Periodic minorants for the fluxonium potential 0.125φ² + 6 cos φ − 3 cos 2φ

A Josephson junction shunted by an inductor, at half a flux quantum, has H = 4n² + V in units of its charging energy, with V = 0.125φ² + 6 cos φ − 3 cos 2φ. Here n = −i d/dφ, and φ runs over the whole line. Bound the two lowest levels, E₀ and E₁.

Bounds, including those on π² and E₁ − E₀, are rounded outwards (lower ones down, upper ones up). Gaps come from the printed numbers.

Replacing the cosines by −9 leaves an oscillator of frequency √2, so E₀ ≥ −8.30 and E₁ ≥ −6.88. To do better, take a whole number M, put z = cos(φ/M), and keep the first J of the positive terms in φ² = M²[2(1 − z) + (1/3)(1 − z)² + (4/45)(1 − z)³ + …], for |φ| ≤ πM. Neumann cuts at ±πM only lower the levels, so in each parity the lesser of the inner level and the least V outside is a lower bound. With M = 4, V > 10.6 outside, as π² > 9.8, and J = 1 gives V ≥ −384z⁸ + 768z⁶ − 432z⁴ + 48z² − 4z + 7 inside. The inner problem's lowest even and odd states ψ have the sign of a factor G, so μₜ = ∫zᵗGψ dφ are moments of a positive measure (Handy and Bessis). Write (H − E)Gh(z) = GR, with primes for d/dz. Then ∫GRψ dφ = 0 is their recursion.
For E₀, with G = 1 and μ₀ = 1:
  R = (0.25z² − 0.25)h″ + 0.25zh′ + (−384z⁸ + 768z⁶ − 432z⁴ + 48z² − 4z + 7 − E)h
  −384μₜ₊₈ + 768μₜ₊₆ − 432μₜ₊₄ + 48μₜ₊₂ − 4μₜ₊₁ + [0.25(t² + 28) − E]μₜ − 0.25t(t − 1)μₜ₋₂ = 0
  μ₈ = (7 − E − 4μ₁ + 48μ₂ − 432μ₄ + 768μ₆)/384
  μ₉ = (29μ₁ − 4Eμ₁ − 16μ₂ + 192μ₃ − 1728μ₅ + 3072μ₇)/1536
  μ₁₀ = (27 − 4E − 16μ₁ + 208μ₂ − 2Eμ₂ − 8μ₃ − 1632μ₄ + 2208μ₆)/768
At E = −4,
  h = z⁸ + 20z⁷ − 20z⁶ − 30z⁵ + 36z⁴ − 5z³ − 1.5z² − 0.8z + 0.53
  h′ = 8z⁷ + 140z⁶ − 120z⁵ − 150z⁴ + 144z³ − 15z² − 3z − 0.8
  h″ = 56z⁶ + 840z⁵ − 600z⁴ − 600z³ + 432z² − 30z − 3
  R = −384z¹⁶ − 7680z¹⁵ + 8448z¹⁴ + 26880z¹³ − 29616z¹² − 29760z¹¹ + 36912z¹⁰ + 10383.2z⁹ − 17920.52z⁸ + 650.6z⁷ + 2489.04z⁶ − 765.9z⁵ + 409.04z⁴ + 51.35z³ − 97.36z² − 3.62z + 6.58
R is positive for −1 < z < 1, with minimum 0.019 at z ≈ 0.725. As h > 0 too, the local energy E + R/h exceeds E, and E₀ > −4 (Barta).
For E₁, with G = sin(φ/8) and μ₀ = 1:
  R = (0.25z² − 0.25)h″ + (0.5z + 0.25)h′ + (−384z⁸ + 768z⁶ − 432z⁴ + 48z² − 4z + 7.0625 − E)h
  −384μₜ₊₈ + 768μₜ₊₆ − 432μₜ₊₄ + 48μₜ₊₂ − 4μₜ₊₁ + [0.0625(4t² + 4t + 113) − E]μₜ + 0.25tμₜ₋₁ − 0.25t(t − 1)μₜ₋₂ = 0
  μ₈ = (113 − 16E − 64μ₁ + 768μ₂ − 6912μ₄ + 12288μ₆)/6144
  μ₉ = (4 + 121μ₁ − 16Eμ₁ − 64μ₂ + 768μ₃ − 6912μ₅ + 12288μ₇)/6144
  μ₁₀ = (218 − 32E − 120μ₁ + 1673μ₂ − 16Eμ₂ − 64μ₃ − 13056μ₄ + 17664μ₆)/6144
At E = −4,
  h = z⁸ + 10z⁷ − 20z⁶ + 18z⁴ − 12z³ + 3.9z² − 1.06z + 0.243
  h′ = 8z⁷ + 70z⁶ − 120z⁵ + 72z³ − 36z² + 7.8z − 1.06
  h″ = 56z⁶ + 420z⁵ − 600z⁴ + 216z² − 72z + 7.8
  R = −384z¹⁶ − 3840z¹⁵ + 8448z¹⁴ + 7680z¹³ − 22704z¹² + 288z¹¹ + 21014.4z¹⁰ − 8332.96z⁹ − 5845.0495z⁸ + 4702.545z⁷ − 1061.926z⁶ − 325.08z⁵ + 569.349z⁴ − 217.23z³ + 1.89775z² + 6.72175z + 0.4731875
R is positive for −1 < z < 1, with minimum 0.0062 at z ≈ 0.739. Also h > 0, so E₁ > −4.

The table has the best bounds found for other M and J too, each with an exactly checked h. Diagonalization guides the choice of M, E and the highest moment, and the times leave out the lower orders run first. The gap is from E₀'s lower bound to its best upper bound, which is given below, relative to E₁ − E₀ ≈ 0.0212.

M | J | highest moment in either parity | E₀ ≥ | E₁ ≥ | gap | seconds
4 | 1 | 32 | −2.663 | −2.642 | 3.5 | 1
4 | 2 | 40 | −2.5969 | −2.5758 | 0.36 | 2
5 | 1 | 48 | −2.636 | −2.616 | 2.2 | 3
5 | 3 | 56 | −2.58955 | −2.56835 | 0.014 | 7
6 | 4 | 64 | −2.5892573 | −2.5680494 | 4.2×10⁻⁴ | 14
7 | 8 | 80 | −2.589248359 | −2.568040599 | 1.5×10⁻⁶ | 36

For M = 5 and J = 3 the potential is (−110592z¹⁰ + 276480z⁸ − 241920z⁶ + 6912z⁵ + 86400z⁴ − 8660z³ − 10665z² + 1500z + 761)/72. Moments up to z¹², z¹⁶, z²⁰, z²⁴, z³², z⁴⁰, z⁴⁸ and z⁵⁶ give E₀ ≥ −7.7, −4.3, −3.7, −2.89, −2.602, −2.5903, −2.58956 and −2.58955.

From above, a Gaussian of variance v, and φ times it, have the energies
  1/v + 0.125v + 6 exp(−0.5v) − 3 exp(−2v)
  3/v + 0.375v + 6(1 − v) exp(−0.5v) − 3(1 − 4v) exp(−2v)

oscillator states of each parity | v | E₀ ≤ | E₁ ≤
1 | 6 | 1.22 | 1.26
4 | 0.8 | −2.573 | −2.538
12 | 0.8 | −2.5892434 | −2.5680383
45 | 1 | −2.589248327 | −2.568040582

So the best bounds put the transition energy E₁ − E₀ in [0.021207728, 0.021207777].